Random springs in a harmonic square lattice: the zero-point energy

Atoms of mass 1 on an infinite square lattice move in two dimensions. A spring along the unit vector d costs ½K(d·(x_i − x_j))², with K = 3 to first neighbours (2 springs per atom) and K = 1 to second neighbours (2 springs per atom). Independently, with probability 1/2, each spring has its stiffness multiplied by 4.
Bound the quantum ground-state energy per atom, e, with ħ = 1.

Bounds and ranges, including those in percent, are rounded outwards (lower ends down, upper ends up). Gaps and other percentages come from the printed bounds.

Let ξ = 1 or 4 be the factor on a spring's stiffness, so that ξ_k = ⟨ξᵏ⟩ = 5/2, 17/2, 65/2, 257/2, 1025/2. With D the force-constant matrix in mass-weighted coordinates, e = ½ tr √D per atom. This is 2.6823 to 2.6827 if every ξ = 1, and 5.3647 to 5.3654 if every ξ = 4. It is jointly concave in the ξ's and, as a trace norm, jointly convex in their square roots. By Jensen's inequality, the uniform crystal with ξ = 5/2 gives e ≤ 4.242, and that with ξ = 9/4 = ⟨√ξ⟩² gives e ≥ 4.023. The latter is also the energy of two pure domains, up to rounding.

At most μ₀ = 2 modes per atom can have ω > 0. The moments μ_k = tr Dᵏ per atom are sums over closed walks on the springs. Staying on one has the weight K(1/m_i + 1/m_j), and stepping to another at the same atom ±K/m times the cosine of their angle. Using one spring j times brings a factor ξ_j:
μ₁ = 16ξ₁ = 40
μ₂ = 80ξ₂ + 88ξ₁² = 1230
μ₃ = 448ξ₃ + 1248ξ₁ξ₂ + 288ξ₁³ = 45580
μ₄ = 2624ξ₄ + 9088ξ₁ξ₃ + 4176ξ₂² + 8576ξ₁²ξ₂ + 468ξ₁⁴ = 7404725/4
μ₅ = 15616ξ₅ + 65920ξ₁ξ₄ + 61760ξ₂ξ₃ + 79360ξ₁²ξ₃ + 68800ξ₁ξ₂² + 33360ξ₁³ξ₂ + 630ξ₁⁵ = 1268485575/16

Now 2e sums ω over the modes, and μ_k sums ω²ᵏ. By Hölder's inequality, e ≤ ½√(μ₀μ₁) ≤ 4.4722 and e ≥ ½√(μ₁³/μ₂) ≥ 3.6066. Polynomials that are nonnegative for ω ≥ 0 and have no odd power beyond ω, summed over the modes, do better:
(ω − 3)²(ω − 6)²(ω² + 18ω + 99) = ω⁶ − 108ω⁴ + 6075ω² − 26244ω + 32076 ≥ 0, so 52488e ≤ 32076μ₀ + 6075μ₁ − 108μ₂ + μ₃, or e ≤ 4.1894.
ω(ω − 4)²(ω − 7)²(149ω³ + 3278ω² + 25589ω + 74536) = 149ω⁸ − 20154ω⁶ + 987029ω⁴ − 25852400ω² + 58436224ω ≥ 0, so 116872448e ≥ 25852400μ₁ − 987029μ₂ + 20154μ₃ − 149μ₄, or e ≥ 3.9602.

Such polynomials with n double roots need the moments up to μ_2n, and the best roots are Gauss nodes. The moments are exact, from an expansion in the fluctuations of ξ with the listed number of terms.
n | μ_2n/μ_(2n−1) | terms | e ≥ | e ≤ | gap/upper bound | seconds from n − 1 to n
2 | 40.6 | 756 | 3.977 | 4.186 | 5.0% | 0.003
3 | 44.4 | 10156 | 4.067 | 4.150 | 2.0% | 0.02
4 | 46.5 | 116410 | 4.097 | 4.138 | 0.99% | 0.2
5 | 47.8 | 1367470 | 4.1104 | 4.1336 | 0.56% | 4
In all, 4.1104 ≤ e ≤ 4.1336.

The random mixture lies 2.1% to 2.8% above two pure domains. At other probabilities, with n = 4:
probability | μ₁ | μ₂ | e ≥ | e ≤ | excess over domains
0.1 | 20.8 | 348.72 | 2.957 | 3.000 | 0.2% to 1.7%
0.25 | 28 | 649.5 | 3.398 | 3.443 | 1.3% to 2.7%
0.75 | 52 | 1909.5 | 4.746 | 4.781 | 1.0% to 1.9%
0.9 | 59.2 | 2364.72 | 5.111 | 5.142 | 0.2% to 0.9%